Symmetry sectors of the t–J model on the complete graph of five sites

The bonds ⟨ij⟩ are 1–2, 1–3, 1–4, 1–5, 2–3, 2–4, 2–5, 3–4, 3–5, 4–5. N electrons, at most one to a site, hop with amplitude −t and interact by Σ J(Sᵢ·Sⱼ − nᵢnⱼ/4). Enclose the lowest eigenvalue E₀, and find its symmetry, for
  (a) N = 4; t = −1; J = 6
  (b) N = 4; t = −2; J = 1

(a) Label an empty site 0, and order the creation operators by site, ↑ before ↓. A symmetry relabels them, and reordering gives a sign. Take Sᶻ = 0, which every multiplet has. Split the 30 states by their signs under the site swap (1 2)(3 4), the site swap (1 3)(2 4) and ↑ ↔ ↓. In a sector, the amplitudes of a few configurations fix the rest, and each row below gives Hψ at one of them.

Sector (+ + +), on ↑↑↓↓0, ↑↑↓0↓, ↑↓↑↓0, ↑↓↑0↓, ↑↓↓↑0, ↑↓↓0↑: [[−12, 4, 6, 0, 6, 0], [1, −13, 0, 5, 0, 5], [6, 0, −12, 4, 6, 0], [0, 5, 1, −13, 0, 5], [6, 0, 6, 0, −12, 4], [0, 5, 0, 5, 1, −13]]. Its characteristic polynomial is x⁶ + 75x⁵ + 2148x⁴ + 28560x³ + 163776x² + 215040x − 409600 = (x − 1)(x + 4)(x + 16)²(x + 20)². The lowest root is −20.

Sector (+ + −), on ↑↑↓0↓, ↑↓↑0↓, ↑↓↓0↑: [[−13, −1, 1], [−1, −13, 1], [1, 1, −13]]. Each diagonal entry, less the sizes of the rest of its row, gives the start of a Gershgorin disc: −15, −15, −15. So no level is below −15.

Sector (+ − +), on ↑↑↓0↓, ↑↓↑0↓, ↑↓↓0↑: [[−13, 7, 7], [7, −11, 5], [7, 5, −11]]. Its polynomial is x³ + 35x² + 284x − 320 = (x − 1)(x + 16)(x + 20). The lowest root is −20.

Sector (+ − −), on ↑↑↓↓0, ↑↑↓0↓, ↑↓↑0↓, ↑↓↓0↑: [[−12, 4, 0, 0], [1, −13, 1, −1], [0, 1, −11, 1], [0, −1, 1, −11]]. Gershgorin's discs start at −16, −16, −13, −13. So no level is below −16.

Sector (− + +), on ↑↑↓0↓, ↑↓↑0↓, ↑↓↓0↑: [[−11, 7, 5], [7, −13, 7], [5, 7, −11]]. Its polynomial is that of (+ − +).

Sector (− + −), on ↑↑↓0↓, ↑↓↑↓0, ↑↓↑0↓, ↑↓↓0↑: [[−11, 0, 1, 1], [0, −12, 4, 0], [1, 1, −13, −1], [1, 0, −1, −11]]. Gershgorin's discs start at −13, −16, −16, −13. So no level is below −16.

Sector (− − +), on ↑↑↓0↓, ↑↓↑0↓, ↑↓↓0↑: [[−11, 5, 7], [5, −11, 7], [7, 7, −13]]. Its polynomial is that of (+ − +).

Sector (− − −), on ↑↑↓0↓, ↑↓↑0↓, ↑↓↓↑0, ↑↓↓0↑: [[−11, −1, 0, −1], [−1, −11, 0, −1], [0, 0, −12, 4], [−1, −1, 1, −13]]. Gershgorin's discs start at −13, −13, −16, −16. So no level is below −16.

So E₀ = −20, in sectors (+ + +), (+ − +), (− + +) and (− − +). Every level of the other sectors is at least 4.00 higher.

(b) Split the 30 states by their signs under the site swap (1 2)(3 4), the site swap (1 3)(2 4) and ↑ ↔ ↓.

Sector (+ + +), on ↑↑↓↓0, ↑↑↓0↓, ↑↓↑↓0, ↑↓↑0↓, ↑↓↓↑0, ↑↓↓0↑: [[−2, 8, 1, 0, 1, 0], [2, −4, 0, −1, 0, −1], [1, 0, −2, 8, 1, 0], [0, −1, 2, −4, 0, −1], [1, 0, 1, 0, −2, 8], [0, −1, 0, −1, 2, −4]]. Its polynomial is x⁶ + 18x⁵ + 78x⁴ − 144x³ − 807x² + 1638x − 784 = (x − 2)(x − 1)²(x + 7)²(x + 8). The lowest root is −8.

Sector (+ + −), on ↑↑↓0↓, ↑↓↑0↓, ↑↓↓0↑: [[−4, −2, 2], [−2, −4, 2], [2, 2, −4]]. Its polynomial is x³ + 12x² + 36x + 32 = (x + 2)²(x + 8). The lowest root is −8.

Sector (+ − +), on ↑↑↓0↓, ↑↓↑0↓, ↑↓↓0↑: [[−4, 3, 3], [3, 0, −1], [3, −1, 0]]. Its polynomial is x³ + 4x² − 19x + 14 = (x − 2)(x − 1)(x + 7). The lowest root is −7.

Sector (+ − −), on ↑↑↓↓0, ↑↑↓0↓, ↑↓↑0↓, ↑↓↓0↑: [[−2, 8, 0, 0], [2, −4, 2, −2], [0, 2, 0, 2], [0, −2, 2, 0]]. Its polynomial is x⁴ + 6x³ − 20x² − 24x + 64 = (x − 2)²(x + 2)(x + 8). The lowest root is −8.

Sector (− + +), on ↑↑↓0↓, ↑↓↑0↓, ↑↓↓0↑: [[0, 3, −1], [3, −4, 3], [−1, 3, 0]]. Its polynomial is that of (+ − +).

Sector (− + −), on ↑↑↓0↓, ↑↓↑↓0, ↑↓↑0↓, ↑↓↓0↑: [[0, 0, 2, 2], [0, −2, 8, 0], [2, 2, −4, −2], [2, 0, −2, 0]]. Its polynomial is that of (+ − −).

Sector (− − +), on ↑↑↓0↓, ↑↓↑0↓, ↑↓↓0↑: [[0, −1, 3], [−1, 0, 3], [3, 3, −4]]. Its polynomial is that of (+ − +).

Sector (− − −), on ↑↑↓0↓, ↑↓↑0↓, ↑↓↓↑0, ↑↓↓0↑: [[0, −2, 0, −2], [−2, 0, 0, −2], [0, 0, −2, 8], [−2, −2, 2, −4]]. Its polynomial is that of (+ − −).

So E₀ = −8, in sectors (+ + +), (+ + −), (+ − −), (− + −) and (− − −). Every level of the other sectors is at least 1.00 higher.